The ground-state spin of spins 3/2 on an icosahedron

All 12 sites have spin s = 3/2. H = Σ J Sᵢ·Sⱼ over 30 bonds:
J = 1 on the path 1–2–…–12, 1–3, 1–6, 1–10, 1–12, 2–4, 2–9, 2–10, 3–5, 3–6, 4–8, 4–9, 5–7, 5–8, 6–12, 7–11, 7–12, 8–11, 9–11, 10–12
Without diagonalizing, which total spin from 0 to 18 has the least energy E(S)? M is the total Sᶻ.

Bounds are rounded outwards (lower ones down, upper ones up). Differences and the percentage come from the printed bounds.

Lieb–Mattis fails on the loop 1–2–3–1, with its 3 antiferromagnetic bonds. A best collinear state turns 2, 3, 6, 7, 8, 10 down and frustrates 10 bonds, for an energy −67.5 + 2×22.5 = −22.5 and |M| = 0. A matrix-product state certifies E(0) ≤ −37.725. Any sector with a lower bound above that is out.

Split H − 3.75M into solvable pieces and their symmetry images, whose minima add up to a lower bound. S(A) sums the spins on the sites A. M′ is a piece's own M:
  0.25 S(1,2,3)² − 0.75M′ is least at spin 1/2: 0.25×0.75 − 0.75×(1/2) = −0.1875 [20 images]
Bonds in several pieces get their full J: 2×0.5 = 1 on 1–2 (and bonds equivalent by symmetry). The pieces' fields total 5×0.75 = 3.75 on every site. Subtract the squares' s(s+1) terms, 56.25. The sum is −20×0.1875 − 56.25 = −60, so at M = S, E(S) ≥ −60 + 3.75S. That reaches −37.725 at S ≈ 5.94, and excludes S ≥ 6.

A moment bound minimizes ⟨H⟩ requiring only ⟨O†O⟩ ≥ 0 for spin polynomials O of a given degree (at degree 3, scalars and vectors on connected sites), and that S² acts as S(S+1) in the moments used. Optimality adds two facts about a sector's lowest state: ⟨[H, Sᵢ·Sⱼ×Sₖ]⟩ = 0, and ⟨[O, [H, O]]⟩ ≥ 0 for O = Σ c Sᵢ·Sⱼ. Certified bounds on E(S) (costs are for S = 0), with a dash where one wasn't run:
S | multiplets | degree 1 (3 moments, <0.1 s) ≥ | degree 2 (39, <0.1 s) ≥ | + optimality (39, 0.1 s) ≥ | + degree 3 (320, 1 s) ≥ | trial ≤
0 | 52,844 | −50.312 | −39.654 | −39.384 | −38.598 | −37.725
1 | 149,226 | −49.709 | −39.024 | −38.764 | −38.061 | −37.057
2 | 220,286 | −48.503 | −37.770 | −37.506 | – | –
3 | 256,816 | −46.694 | −35.890 | – | – | –
4 | 258,192 | −44.282 | −33.382 | – | – | –
5 | 231,308 | −41.267 | −30.248 | – | – | –
The spins not listed are already excluded.

Degree 1 removes none; degree 2 removes S = 3, 4 and 5; optimality removes S = 2; degree 3 removes none. E(0) is enclosed to 0.873 (2.3% of 37.725). The bounds don't decide between S = 0 and 1. The trial energy for S = 1 is 0.668 above that for 0, and E(1) is enclosed to 1.004.

Uncertified, symmetrized ⟨Sᵢ·Sⱼ⟩ at S = 0 in the last relaxation (trial state in brackets), for one bond of each symmetry class: −1.29 (−1.26) on 1–2.